A moment hierarchy for Ni₁₁Cu₄ as a pair of 7-rings joined through a linking site

Sites 1, 3, 4, 5, 6, 8, 10, 11, 12, 13, 15 are Ni²⁺ (s = 1); sites 2, 7, 9, 14 are Cu²⁺ (s = 1/2). H = Σ J Sᵢ·Sⱼ over 16 bonds (model values, cm⁻¹):
J = 20 on 1–2, 1–7, 1–15, 2–3, 3–4, 4–5, 5–6, 6–7, 8–9, 8–14, 8–15, 9–10, 10–11, 11–12, 12–13, 13–14
It has 2,834,352 states and 8 site symmetries. Enclose its ground-state energy E₀.

Bounds are rounded outwards (lower ones down, upper ones up). Gaps and percentages come from the printed bounds.

Luttinger–Tisza. As a matrix, J + diag(μ) ⪰ 0 for μ = 41 on {1,8}, 56 on {2,7,9,14}, 29.5 on {3,6,10,13}, 38 on {4,5,11,12} and 40 on {15}. Then H + ½Σ μSᵢ² is a sum of squares, and E₀ ≥ −½Σ μ s(s+1) = −½(2×41×2 + 4×56×0.75 + 4×29.5×2 + 4×38×2 + 40×2) ≥ −476.00. With s² instead, unentangled states have ⟨H⟩ ≥ −224.00.

Or split H into solvable pieces and their symmetry images, and add up the minima. S(A) sums the spins on the sites A:
  10 S₁·S(2,7,15) ≥ −10×1×(2 + 1) = −30; likewise S₈·S(9,14,15)
  10 S₂·S(1,3) ≥ −10×(1/2)×(2 + 1) = −15; likewise S₇·S(1,6), S₉·S(8,10) and S₁₄·S(8,13)
  10 S₃·S(2,4) ≥ −10×1×(3/2 + 1) = −25; likewise S₆·S(5,7), S₁₀·S(9,11) and S₁₃·S(12,14)
  10 S₄·S(3,5) ≥ −10×1×(2 + 1) = −30; likewise S₅·S(4,6), S₁₁·S(10,12) and S₁₂·S(11,13)
  10 S₁₅·S(1,8) ≥ −10×1×(2 + 1) = −30
Pairs in several pieces get their full J: 2×10 = 20 on 1–2, 1–15, 2–3, 3–4, 4–5 (and pairs equivalent by symmetry). So E₀ ≥ −2×30 − 4×15 − 4×25 − 4×30 − 30 = −370. Luttinger–Tisza's optimum would make 10 S₁·S(2,7,15) ≈ −41, below its minimum.

Matrix-product states of spin 1 keeping 10, 30 and 69 multiplets (1 s) certify E₀ ≤ −328.59, −328.68 and −328.68. From below, minimize ⟨H⟩ over moments that obey ⟨O†O⟩ ≥ 0 for O in a growing span of operators, and two commutator conditions that any ground state meets. Quadratics are Sᵢ·Sⱼ, Sᵢ×Sⱼ and the symmetric traceless tensors SᵢᵃSⱼᵇ (also with i = j). Gaps are relative to the best trial energy, −328.68:
  the identity and the 15 spins, which is Luttinger–Tisza with the best μ (26 moments, <0.1 s): E₀ ≥ −475.35, gap 45%
  + quadratics on the 16 bonds (149 moments, <0.1 s): E₀ ≥ −348.72, gap 6.1%
  + quadratics on 35 pairs within distance 2 (378 moments, 0.2 s): E₀ ≥ −345.24, gap 5.0%
  + quadratics on all 105 pairs (885 moments, 1 s): E₀ ≥ −337.55, gap 2.7%
  + ⟨[H, Sᵢ·Sⱼ×Sₖ]⟩ = 0 (885 moments, 1 s): E₀ ≥ −336.63, gap 2.4%
  + ⟨[O†, [H, O]]⟩ ≥ 0 (885 moments, 4 s): E₀ ≥ −335.46, gap 2.1%
  + Sᵢ(Sⱼ·Sₖ) and Sᵢ·Sⱼ×Sₖ on connected sites (1457 moments, 4 s): E₀ ≥ −331.53, gap 0.87%
So −22.102 ≤ E₀/15 ≤ −21.912. Entanglement gains at least −224 + 328.68 = 104.68 cm⁻¹, and the enclosure's width, 2.85, is 2.7% of that.

The quadratics gain 137.8 in reaching −337.55. That bound falls to −342.50 (4% of the gain lost) without Sᵢ·Sⱼ, falls to −365.99 (21% of the gain lost) without Sᵢ×Sⱼ and falls to −337.92 (under 1% of the gain lost) without the tensors.

Uncertified mean ⟨Sᵢ·Sⱼ⟩ in the last relaxation (trial state in brackets), for 33 of the 105 pairs:
  distance 1: −0.558 (−0.503) on 4 pairs like 1–2, −1.429 (−1.428) on 2 pairs like 1–15, −0.716 (−0.796) on 4 pairs like 2–3, −1.507 (−1.397) on 4 pairs like 3–4, −1.298 (−1.395) on 2 pairs like 4–5
  distance 2: 0.365 (0.442) on 4 pairs like 1–3, 0.834 (0.864) on 1–8
  distance 3: −0.134 (−0.084) on 4 pairs like 1–4
  distance 4: 0.245 (0.316) on 4 pairs like 1–10
  distance 5: −0.085 (−0.056) on 4 pairs like 1–11
The pieces' gap of 13% arises as the trial state's unrounded correlations give 10 S₁·S(2,7,15) ≈ −24.4 against −30, 10 S₂·S(1,3) ≈ −13.0 against −15, 10 S₃·S(2,4) ≈ −21.9 against −25, 10 S₄·S(3,5) ≈ −27.9 against −30 and 10 S₁₅·S(1,8) ≈ −28.6 against −30.

With ⟨H⟩ at most the trial energy, quadratics and commutators certify that in any ground state ⟨Sᵢ·Sⱼ⟩, averaged over the 4 pairs like 1–2, is in [−0.739, −0.358], out of [−1, 0.5]. Likewise S(S+1) ≤ 3.8, so the total spin is at most 1.